Bounds on ⟨1/r₁₂⟩ and ⟨1/r₂⟩ in the lowest S state of charges −2, −1, +3 with masses 1, 3, ∞

Particles 1, 2 and 3 have charges −2, −1, +3 and masses 1, 3, ∞, and move in continuous space. With ħ = 1,
H = p₁²/2 + p₂²/6 − 6/r₁ − 3/r₂ + 2/r₁₂,
where r₁ and r₂ are measured from particle 3.
The S sector has L = 0 and even parity. Enclose ⟨1/r₁₂⟩ and ⟨1/r₂⟩ in the lowest S state of the exact problem.

Bounds and intervals are rounded outwards (lower ends down, upper ends up). Percentages come from the printed bounds.

Let E(h) be the sector's lowest level for H + hO. The exact state of H is a trial function for it, so E(h) ≤ E(0) + h⟨O⟩, and for h > 0
(E(h) − E(0))/h ≤ ⟨O⟩ ≤ (E(0) − E(−h))/h.
Both sides need lower bounds on E(±h), but only an upper bound on E(0), which Rayleigh–Ritz gives. The lower bounds are Temple's E ≥ ⟨H⟩ − σ²/(ρ − ⟨H⟩), with σ² the variance of Lehmann's optimal function. The number ρ bounds the second level of H ± hO from below. It comes from a comparison atom with a fixed centre, by Bazley's projection, which replaces 1/r₁₂ by the inverse of the matrix of r₁₂ on a few hydrogenic states. If each energy is enclosed to within δ, then for small h the interval's width is about |E″|h + 2δ/h, and the two errors balance at h = √(2δ/|E″|).

O = 1/r₁₂ in the S state. The functions are
ψ = P(Ω) exp(−6r₁ − 7r₂) + P(Ω − 1) exp(−6.2r₁ − 9r₂) + P(Ω − 1) exp(−15r₁ − 15r₂),
where each P(n) is any polynomial of degree n in r₁, r₂, r₁₂ (absent for n < 0).
h | ⟨O⟩ at Ω = 2 (18 terms, 0.1 s) | ⟨O⟩ at Ω = 4 (75 terms, 1 s) | ⟨O⟩ at Ω = 6 (196 terms, 10 s)
0.2 | [2.95, 3.90] | [3.44, 3.55] | [3.452, 3.548]
0.06 | [2.0, 4.9] | [3.473, 3.525] | [3.485, 3.515]
0.02 | [−0.8, 7.6] | [3.461, 3.538] | [3.493, 3.506]
0.006 | [−11, 18] | [3.38, 3.62] | [3.494, 3.505]
0.002 | [−38, 45] | [3.16, 3.84] | [3.488, 3.512]
0.0006 | [−135, 142] | [2.3, 4.7] | [3.462, 3.537]
At h = −0.006, H + hO = 0.5p₁² + (1/6)p₂² − 6/r₁ − 3/r₂ + 1.994/r₁₂. Without the repulsion its second level is 1s2s at −21.375, and projecting on 7 states gives −18.703, which rounds down to ρ = −18.71. The last column's entry at h = 0.006 comes from E(−0.006) ≥ −23.5655086, E(0) ≤ −23.5444797 and E(0.006) ≥ −23.5235122, and the others likewise from bounds that aren't shown. The Ritz functions themselves give ⟨O⟩ = 3.506, 3.500 and 3.500, uncertified. Second differences of Ritz values give |E″| ≈ 0.47, so the balance predicts h ≈ 0.053 at Ω = 4 (δ = 6.7e-4) and h ≈ 0.0097 at Ω = 6 (δ = 2.2e-5), and is quoted only where it fits the table.

O = 1/r₂ in the S state.
h | ⟨O⟩ at Ω = 2 (18 terms, 0.08 s) | ⟨O⟩ at Ω = 4 (75 terms, 1 s) | ⟨O⟩ at Ω = 6 (196 terms, 10 s)
0.2 | [7.1, 8.8] | [7.51, 8.31] | [7.52, 8.31]
0.06 | [6.4, 9.5] | [7.79, 8.05] | [7.80, 8.04]
0.02 | [3.7, 12.2] | [7.84, 8.00] | [7.881, 7.962]
0.006 | [−6, 22] | [7.79, 8.05] | [7.905, 7.937]
0.002 | [−34, 50] | [7.58, 8.26] | [7.906, 7.937]
0.0006 | [−130, 146] | [6.8, 9.1] | [7.883, 7.960]
At h = −0.002, H + hO = 0.5p₁² + (1/6)p₂² − 6/r₁ − 3.002/r₂ + 2/r₁₂. Without the repulsion its second level is 1s2s at −21.38, and projecting on 7 states gives −18.70, so ρ = −18.7. The last column's entry at h = 0.002 comes from E(−0.002) ≥ −23.5603523, E(0) ≤ −23.5444797 and E(0.002) ≥ −23.5286671, and the others likewise from bounds that aren't shown. The Ritz functions themselves give ⟨O⟩ = 7.910, 7.921 and 7.921, uncertified. Second differences of Ritz values give |E″| ≈ 3.9, so the balance predicts h ≈ 0.019 at Ω = 4 (δ = 6.7e-4) and h ≈ 0.0034 at Ω = 6 (δ = 2.2e-5), and is quoted only where it fits the table.

What follows, from the best two ends in each table.
3.494 ≤ ⟨1/r₁₂⟩ ≤ 3.505, a width of 0.31% of its midpoint. By Jensen's inequality ⟨r₁₂⟩ ≥ 0.285.
7.906 ≤ ⟨1/r₂⟩ ≤ 7.937, a width of 0.39% of its midpoint. By Jensen's inequality ⟨r₂⟩ ≥ 0.125.